CO¹³⁺ at a bond length of 0.8: bounding the mean distance from the nucleus of charge 8 from both sides by a moment bootstrap

An electron moves around two fixed nuclei on the z axis: A, of charge 8, at z = −0.4, and B, of charge 6, at z = 0.4. Its distances are a from A and b from B. E is the ground-state energy. In atomic units, without the constant Coulomb energy between A and B,
  H = −∇²/2 + V, with V = −8/a − 6/b.
Take it as known from a trial state that E ≤ −39.565. The trial state's other means are not bounds, however. The task is to bound the mean distance from the nucleus of charge 8 in the exact state, without a basis set.

Use the prolate spheroidal coordinates λ = 5(a + b)/4 and μ = 5(a − b)/4, and let p = λ² − μ², so that λ ≥ 1, −1 ≤ μ ≤ 1 and V = 5μ/p − 35λ/p. The lowest state is unique and has no nodes, so it is a function of λ and μ. With Δ = ∇²,
  |∇λ|² = 25(λ² − 1)/(4p), |∇μ|² = 25(1 − μ²)/(4p), ∇λ·∇μ = 0, Δλ = 25λ/(2p), Δμ = −25μ/(2p).
The quantity to bound is the mean of O = 2λ/5 + 2μ/5. In the trial state, which comes from a large variational calculation, this mean is about 0.190 (computed).

Let ψ be the lowest state, ⟨X⟩ the mean of X with weight |ψ|², and g = ∇ ln ψ. For any function f, ⟨f(H − E)⟩ = 0, which after integrating by parts reads
  ⟨f|g|²/2 + f(V − E) − Δf/4⟩ = 0.
For any vector field Y, integrating by parts gives
  ⟨Y·g + div Y/2⟩ = 0,
where div(h∇v) = ∇h·∇v + hΔv. Here Y and ∇f must stay bounded near the charges, have no jumps, and grow at most like a power, so that no boundary term is left. The bootstrap keeps a few of these identities, forgets that they come from a wave function, and allows any probability distribution of the configuration and of g that satisfies them. The bound is the most extreme mean of any allowed distribution. An identity that this distribution already satisfies can't improve it alone. One that it violates may not either, if other distributions tie with it. To prove a bound, add the identities with multipliers, so that f and Y become sums. Completing the square in g gives
  ⟨f(V − E) − Δf/4 + div Y/2 − |Y|²/(2f)⟩ ≤ 0, provided that f ≥ 0.
As f ≥ 0, this stays true with E raised to −39.565. Call the function in these brackets U. Then if O + U ≥ C everywhere, ⟨O⟩ ≥ C, and if O − U ≤ C everywhere, ⟨O⟩ ≤ C. “Proved” means that this was verified rigorously for all configurations by Bernstein subdivision. Proved bounds are rounded outwards. Limits are for ε → 0⁺, and a vanishing probability can still add to a mean that is large there. The distributions are rounded, so they meet even the kept identities only to within about 3% of their terms.

Each round scans a list of 26 simple identities for single additions, taking each f with its matching Y. It also looks for groups, by adding all the identities up to some degree and, if they gain, dropping the least useful in turn. It sets aside additions that gain too little, are numerically doubtful, or would bring more than 6 new identities or 14 in all. Of the rest it keeps the one with the largest estimate of ln(old gap/new gap)/(n + 1), even if another has a better bound. Here n is the number of identities added, and the gap is to the trial state's mean of O. Any other additions shown are picked afterwards, and only if their bounds are worse and don't nearly tie. The tests on the distributions also come afterwards, and play no part in the choice.

First the lower bound. Start with (1) and (2):
  (1) f = 1: ⟨|g|²⟩/2 + 5⟨μ/p⟩ − 35⟨λ/p⟩ − E = 0.
  (2) Y = ∇λ: ⟨∇λ·g⟩ + 25⟨λ/p⟩/4 = 0.
With f = 0.00004 and Y = 0.0005∇λ, ⟨O⟩ ≥ 0.017 is proved.

Round 1. Some of the candidate identities:
  (3) Y = λ∇μ: ⟨λ∇μ·g⟩ − 25⟨λμ/p⟩/4 = 0.
  (4) f = μ: ⟨μ|g|²⟩/2 + 25⟨μ/p⟩/8 − 35⟨λμ/p⟩ + 5⟨μ²/p⟩ − E⟨μ⟩ = 0.
  (5) Y = μ∇λ: ⟨μ∇λ·g⟩ + 25⟨λμ/p⟩/4 = 0.
  (6) Y = μ∇μ: ⟨μ∇μ·g⟩ + 25⟨1/p⟩/8 − 75⟨μ²/p⟩/8 = 0.
  (7) f = λ: ⟨λ|g|²⟩/2 − 25⟨λ/p⟩/8 − 35⟨λ²/p⟩ + 5⟨λμ/p⟩ − E⟨λ⟩ = 0.
  (8) Y = λ∇λ: ⟨λ∇λ·g⟩ + 75⟨λ²/p⟩/8 − 25⟨1/p⟩/8 = 0.
  (9) Y = μ²∇λ: ⟨μ²∇λ·g⟩ + 25⟨λμ²/p⟩/4 = 0.
Adding identities to those kept so far would give (computed):
  (3): ⟨O⟩ ≥ 0.043
  (3), (4), (5), (6), (7) and (8): ⟨O⟩ ≥ 0.164
  (9): no gain (meaning under about 1% of what is left to gain)
Keep (3), (4), (5), (6), (7) and (8). Leaving one of them out would give, for example (computed):
  (4), (5), (6), (7) and (8) alone: ⟨O⟩ ≥ 0.106
  (3), (4), (5), (6) and (7) alone: ⟨O⟩ ≥ 0.136
With f = 0.02275 + 0.0161λ − 0.03839μ and Y = (0.0674 + 0.073λ − 0.123μ)∇λ + (0.1λ − 0.12μ)∇μ, ⟨O⟩ ≥ 0.163 is proved.
The allowed distribution with the smallest ⟨O⟩ is about this one (computed), which no wave function has:
  probability 0.868 at λ = 1.161, μ = −0.85 (0.12 from A), with g = −3.47∇λ − 2.94∇μ
  probability 0.095 at λ = 1.15, μ = −0.86 (0.12 from A), with g = −3.46∇λ − 2.94∇μ
  probability 0.014 at λ = 1.09, μ = 1 (on the axis, 0.036 from B), with g = −12.6∇λ + 5.76∇μ
  probability 0.013 at λ = 1.07, μ = −1 (on the axis, 0.028 from A), with g = −3.43∇λ − 2.9∇μ
  probability 0.01 at λ = 1, μ = 0.94 (between A and B, 0.024 from B), with g = −8.97∇λ + 4.63∇μ
  probability 0.059ε at λ = 1/ε + 1, μ = 1 (far away, on the axis, on the side of B), with g = −4.53∇λ − 6.21∇μ

Round 2. Some of the candidate identities, tested on this distribution with E = −39.565:
  (10) f = λμ: ⟨λμ|g|²⟩/2 + 5⟨λμ²/p⟩ − 35⟨λ²μ/p⟩ − E⟨λμ⟩ = 0.
    Here the left side is −19.8 + 7.8 + 59.8 − 34.8 ≈ 13.0.
  (11) Y = λμ∇λ: ⟨λμ∇λ·g⟩ + 75⟨λ²μ/p⟩/8 − 25⟨μ/p⟩/8 = 0.
    Here the left side is 8.9 − 16.0 + 3.9 ≈ −3.2.
  (12) Y = λ²∇μ: ⟨λ²∇μ·g⟩ − 25⟨λ²μ/p⟩/4 = 0.
    Here the left side is −10.3 + 10.7 ≈ 0.4.
  (9) as above.
    Here the left side is −9.79 + 9.72 ≈ −0.07.
  (13) f = λ²: ⟨λ²|g|²⟩/2 + 25⟨1/p⟩/8 − 75⟨λ²/p⟩/8 − 35⟨λ³/p⟩ + 5⟨λ²μ/p⟩ − E⟨λ²⟩ = 0.
    Here the left side tends to +∞.
  (14) Y = λ²∇λ: ⟨λ²∇λ·g⟩ + 25⟨λ³/p⟩/2 − 25⟨λ/p⟩/4 = 0.
    Here the left side tends to −∞.
  (15) Y = ∇μ: ⟨∇μ·g⟩ − 25⟨μ/p⟩/4 = 0.
    Here the left side is −7.57 + 7.84 ≈ 0.27.
Adding identities to those kept so far would give (computed):
  (10) and (11): ⟨O⟩ ≥ 0.1688
  (12): no gain
  (9): no gain
  (13) and (14): ⟨O⟩ ≥ 0.1727
  (15): no gain
Keep (13) and (14). With f = 0.0225 + 0.0146λ − 0.03818μ + 0.0017λ² and Y = (0.0568 + 0.08λ − 0.122μ + 0.004λ²)∇λ + (0.1λ − 0.12μ)∇μ, ⟨O⟩ ≥ 0.1721 is proved.
The allowed distribution with the smallest ⟨O⟩ is left out, because once rounded it would make an addition that gains look useless.

Round 3. Some of the candidate identities:
  (16) Y = μ²∇μ: ⟨μ²∇μ·g⟩ + 25⟨μ/p⟩/4 − 25⟨μ³/p⟩/2 = 0.
  (17) Y = λμ∇μ: ⟨λμ∇μ·g⟩ + 25⟨λ/p⟩/8 − 75⟨λμ²/p⟩/8 = 0.
Adding identities to those kept so far would give (computed):
  (16): ⟨O⟩ ≥ 0.1781
  (15): ⟨O⟩ ≥ 0.1759
  (17): ⟨O⟩ ≥ 0.1762
  (11): ⟨O⟩ ≥ 0.1729
Keep (16). With f = 0.016658 + 0.0084λ − 0.02534μ + 0.0004λ² and Y = (0.03665 + 0.055λ − 0.0818μ − 0.0004λ²)∇λ + (0.07λ − 0.078μ − 0.004μ²)∇μ, ⟨O⟩ ≥ 0.1776 is proved.
The allowed distribution with the smallest ⟨O⟩ is about this one (computed), which no wave function has:
  probability 0.52 at λ = 1.187, μ = −0.77 (0.17 from A), with g = −3.52∇λ − 3.01∇μ
  probability 0.21 at λ = 1.579, μ = −0.84 (0.30 from A), with g = −3.66∇λ − 3.32∇μ
  probability 0.16 at λ = 1, μ = −0.63 (between A and B, 0.15 from A), with g = −3.45∇λ − 2.84∇μ
  probability 0.11 at λ = 1.08, μ = −1 (on the axis, 0.032 from A), with g = −3.44∇λ − 2.9∇μ

Round 4. Some of the candidate identities, tested on this distribution with E = −39.565:
  (15) as above.
    Here the left side is −8.44 + 8.86 ≈ 0.42.
  (11) as above.
    Here the left side is 13.1 − 17.6 + 4.4 ≈ −0.1.
Adding identities to those kept so far would give (computed):
  (15): ⟨O⟩ ≥ 0.1802
  (11): no gain
Keep (15). With f = 0.032668 − 0.03156μ + 0.0013λ² and Y = (0.0809 + 0.035λ − 0.1015μ + 0.0005λ²)∇λ + (0.04 + 0.05λ − 0.102μ − 0.005μ²)∇μ, ⟨O⟩ ≥ 0.1798 is proved.

Now the upper bound. Start with (1) and (2).
No bound is found with these alone, so the search first adds (6) and (7).
With f = 0.037 + 0.02λ and Y = 0.2∇λ − 0.2μ∇μ, ⟨O⟩ ≤ 0.57 is proved.
The allowed distribution with the largest ⟨O⟩ is about this one (computed), which no wave function has:
  probability 0.61 at λ = 1.375, μ = 0.81 (0.23 from B), with g = −3.1∇λ + 2.51∇μ
  probability 0.39 at λ = 1.063, μ = −0.88 (0.073 from A), with g = −3.43∇λ − 3.02∇μ

Round 1. Some of the candidate identities, tested on this distribution with E = −39.565:
  (8) as above.
    Here the left side is −15.0 + 20.4 − 5.0 ≈ 0.4.
  (15) as above.
    Here the left side is −2.00 + 3.53 ≈ 1.53.
  (4) as above.
    Here the left side is 2.6 − 1.8 + 16.6 + 5.9 + 6.0 ≈ 29.3.
Adding identities to those kept so far would give (computed):
  (8): ⟨O⟩ ≤ 0.53
  (15): ⟨O⟩ ≤ 0.55
  (4): ⟨O⟩ ≤ 0.40
Keep (4). With f = 0.035 + 0.0102λ + 0.007μ and Y = 0.14∇λ − 0.13μ∇μ, ⟨O⟩ ≤ 0.41 is proved.
The allowed distribution with the largest ⟨O⟩ is about this one (computed), which no wave function has:
  probability 0.69 at λ = 1.163, μ = −0.86 (0.12 from A), with g = −3.43∇λ − 2.74∇μ
  probability 0.31 at λ = 1.18, μ = 0.85 (0.13 from B), with g = −2.64∇λ + 2.09∇μ
  probability 0.14ε at λ = 1/ε + 1, μ = 1 (far away, on the axis, on the side of B), with g = 0

Round 2. Some of the candidate identities, tested on this distribution with E = −39.565:
  (15) as above.
    Here the left side is −3.34 + 3.59 ≈ 0.25.
  (18) f = μ²: ⟨μ²|g|²⟩/2 − 25⟨1/p⟩/8 + 75⟨μ²/p⟩/8 − 35⟨λμ²/p⟩ + 5⟨μ³/p⟩ − E⟨μ²⟩ = 0.
    Here the left side is 20.0 − 5.0 + 10.9 − 47.7 − 2.2 + 29.1 ≈ 5.1.
  (9) as above.
    Here the left side is −8.46 + 8.52 ≈ 0.06.
  (13) as above.
    Here the left side tends to +∞.
  (14) as above.
    Here the left side is −15.7 + 33.4 − 11.6 ≈ 6.1.
  (8) as above.
    Here the left side is −13.4 + 20.3 − 5.0 ≈ 1.9.
Adding identities to those kept so far would give (computed):
  (15): no gain
  (9) and (18): ⟨O⟩ ≤ 0.289
  (13) and (14): ⟨O⟩ ≤ 0.363
  (8): ⟨O⟩ ≤ 0.366
Keep (9) and (18). Leaving one of them out would give, for example (computed):
  (18) alone: ⟨O⟩ ≤ 0.338
  (9) alone: no gain
With f = 0.0248 + 0.0102λ + 0.009μ + 0.023μ² and Y = (0.108 + 0.06μ²)∇λ − 0.135μ∇μ, ⟨O⟩ ≤ 0.292 is proved.
The allowed distribution with the largest ⟨O⟩ is about this one (computed), which no wave function has:
  probability 0.71 at λ = 1.196, μ = −0.74 (0.18 from A), with g = −3.28∇λ − 2.33∇μ
  probability 0.15 at λ = 1.083, μ = 0.62 (0.19 from B), with g = −2.61∇λ + 1.67∇μ
  probability 0.14 at λ = 1.15, μ = −1 (on the axis, 0.060 from A), with g = −3.32∇λ − 2.67∇μ
  probability 0.12ε at λ = 1/ε + 1, μ = 1 (far away, on the axis, on the side of B), with g = 0
  probability 0.036ε at λ = 1 + ε, μ = 1 (at B), with g = −2.51∇λ + 2.01∇μ

Round 3. Some of the candidate identities, tested on this distribution with E = −39.565:
  (5) as above.
    Here the left side is 7.82 − 6.66 ≈ 1.16.
  (15) as above.
    Here the left side is −4.08 + 5.58 ≈ 1.50.
  (8) as above.
    Here the left side is −12.4 + 18.4 − 4.5 ≈ 1.5.
  (3) as above.
    Here the left side is −5.01 + 6.66 ≈ 1.65.
Adding identities to those kept so far would give (computed):
  (5): ⟨O⟩ ≤ 0.282
  (15): ⟨O⟩ ≤ 0.281
  (8): ⟨O⟩ ≤ 0.270
  (3): ⟨O⟩ ≤ 0.282
  (3) and (8): ⟨O⟩ ≤ 0.256
Keep (3) and (8). With f = 0.0163 + 0.0177λ + 0.007μ + 0.022μ² and Y = (0.0686 + 0.04λ + 0.06μ²)∇λ + (0.007λ − 0.13μ)∇μ, ⟨O⟩ ≤ 0.259 is proved.
The allowed distribution with the largest ⟨O⟩ is about this one (computed), which no wave function has:
  probability 0.668 at λ = 1.118, μ = −0.72 (0.16 from A), with g = −3.4∇λ − 2.39∇μ
  probability 0.2 at λ = 1.2, μ = −1 (on the axis, 0.080 from A), with g = −3.36∇λ − 2.63∇μ
  probability 0.065 at λ = 3, μ = 0 (in the midplane), with g = −2.72∇λ − 0.3∇μ
  probability 0.038 at λ = 1.22, μ = 1 (on the axis, 0.088 from B), with g = −2.65∇λ + 1.82∇μ
  probability 0.029 at λ = 1.11, μ = 0.68 (0.17 from B), with g = −2.77∇λ + 1.58∇μ

Round 4. Some of the candidate identities, tested on this distribution with E = −39.565:
  (16) as above.
    Here the left side is −3.31 − 6.30 + 8.82 ≈ −0.79.
  (5) as above.
    Here the left side is 6.96 − 7.23 ≈ −0.27.
  (15) as above.
    Here the left side is −6.38 + 6.30 ≈ −0.08.
  (17) as above.
    Here the left side is 5.4 + 5.4 − 11.1 ≈ −0.3.
Adding identities to those kept so far would give (computed):
  (16): ⟨O⟩ ≤ 0.244
  (5): ⟨O⟩ ≤ 0.255
  (15): ⟨O⟩ ≤ 0.255
  (17): ⟨O⟩ ≤ 0.249
  (5) and (16): ⟨O⟩ ≤ 0.230
Keep (5) and (16). With f = 0.023 + 0.0175λ + 0.032μ + 0.006μ² and Y = (0.0843 + 0.04λ + 0.08μ + 0.013μ²)∇λ + (0.025λ − 0.11μ − 0.08μ²)∇μ, ⟨O⟩ ≤ 0.232 is proved.

Together, 0.1798 ≤ ⟨O⟩ ≤ 0.232.